Two unequal rooms joined by one door

The hard box 0 < x < 14, 0 < y < 10 has a thin hard wall at x = 11, open for 0 < y < 9. Bound the lowest levels of the continuum −∇².

Bounds, including those on the lowest level's shift, are rounded outwards (lower ones down, upper ones up). Gaps, percentages and the shift come from the printed numbers.

Without the wall, the first levels are 37π²/2450 = 0.1491 and 149π²/4900 = 0.3001. With the door shut, the first is 221π²/12100 = 0.18026. At energy E, the mode sin qy with q = mπ/10 has κ = √(q² − E), and with unit value at the wall and zero at both ends, its slope drops there by D = κ(coth 11κ + coth 3κ).

Weinstein's method lowers the levels by relaxing ψ = 0 on the wall to the single condition ∫gψ dy = 0. Take g = 6 on (9, 9.25) and 1 on (9.25, 10), so that G = ∫g sin qy dy = [6 cos(9q) − 5 cos(37q/4) − cos(10q)]/q. At E = 0.15:

m | κ | D | G | G²/D ≤
1 | 0.226504i | −0.01754 | 0.495 | −13.96
2 | 0.4948 | 1.043 | −0.956 | 0.88
3 | 0.8592 | 1.728 | 1.353 | 1.06
4 | 1.1955 | 2.393 | −1.659 | 1.16
5 | 1.5223 | 3.045 | 1.8547 | 1.13
6 | 1.845 | 3.690 | −1.929 | 1.01
7 | 2.1647 | 4.329 | 1.880 | 0.82
8 | 2.4833 | 4.967 | −1.715 | 0.60
9 | 2.801 | 5.602 | 1.448 | 0.38
10 | 3.1176 | 6.235 | −1.103 | 0.20

The later terms add at most 1.41, for a total of at most −5.31. A negative total means that the constraint removes the one level below E, so λ₁ ≥ 0.15. From above, let ψ solve −∇²ψ = Eψ in each room. Across the door it is piecewise linear, with 0 at the ends and 3 at 4.5 and 1 at 8.5. Its transform is F = [7/6 sin(9q/2) + 3/2 sin(17q/2) − 2 sin(9q)]/q². At E = 0.152:

m | κ | D | F | F²D ≤
1 | 0.2308765i | −0.05782 | 12.313 | −8.766
2 | 0.4927 | 1.0395 | 0.81707 | 0.694
3 | 0.8581 | 1.726 | −1.324 | 3.026
4 | 1.1946 | 2.391 | −0.133 | 0.043
5 | 1.522 | 3.044 | −0.046 | 0.007
6 | 1.844 | 3.688 | 0.6705 | 1.659
7 | 2.1643 | 4.329 | −0.4926 | 1.051
8 | 2.483 | 4.966 | 0.150 | 0.112
9 | 2.8004 | 5.601 | −0.2217 | 0.276
10 | 3.1173 | 6.235 | 0.2702 | 0.456

The later terms add at most 1.215, for a total of at most −0.227. This has the sign of ∫|∇ψ|² − Eψ², so λ₁ ≤ 0.152. With several functions of each kind the sums become matrices, whose negative eigenvalues count the levels. The first row below starts afresh, with a constant g on each piece of wall and a single hat function in each door, and later rows subdivide these, most finely near the wall's tips.

functions g, ψ | λ₁ | λ₂ | λ₃ | λ₄ | λ₁'s gap/shift | time
1, 1 | 0.1502 to 0.1539 | 0.3028 to 0.3109 | 0.449 to 0.476 | 0.5538 to 0.5586 | 13% | 0.1 s
3, 3 | 0.1505 to 0.1519 | 0.3036 to 0.3070 | 0.450 to 0.468 | 0.5543 to 0.5571 | 4.7% | 0.1 s
6, 7 | 0.15064 to 0.15083 | 0.3038 to 0.3044 | 0.4505 to 0.4524 | 0.5544 to 0.5549 | 0.64% | 0.1 s
13, 15 | 0.150665 to 0.150687 | 0.3038 to 0.3040 | 0.4505 to 0.4508 | 0.5544 to 0.5545 | 0.074% | 0.2 s

The shift of λ₁ from the shut room is 0.02957 to 0.02960, and the table divides by the first. That is 95% of what removing the wall would give, with 90% of it open.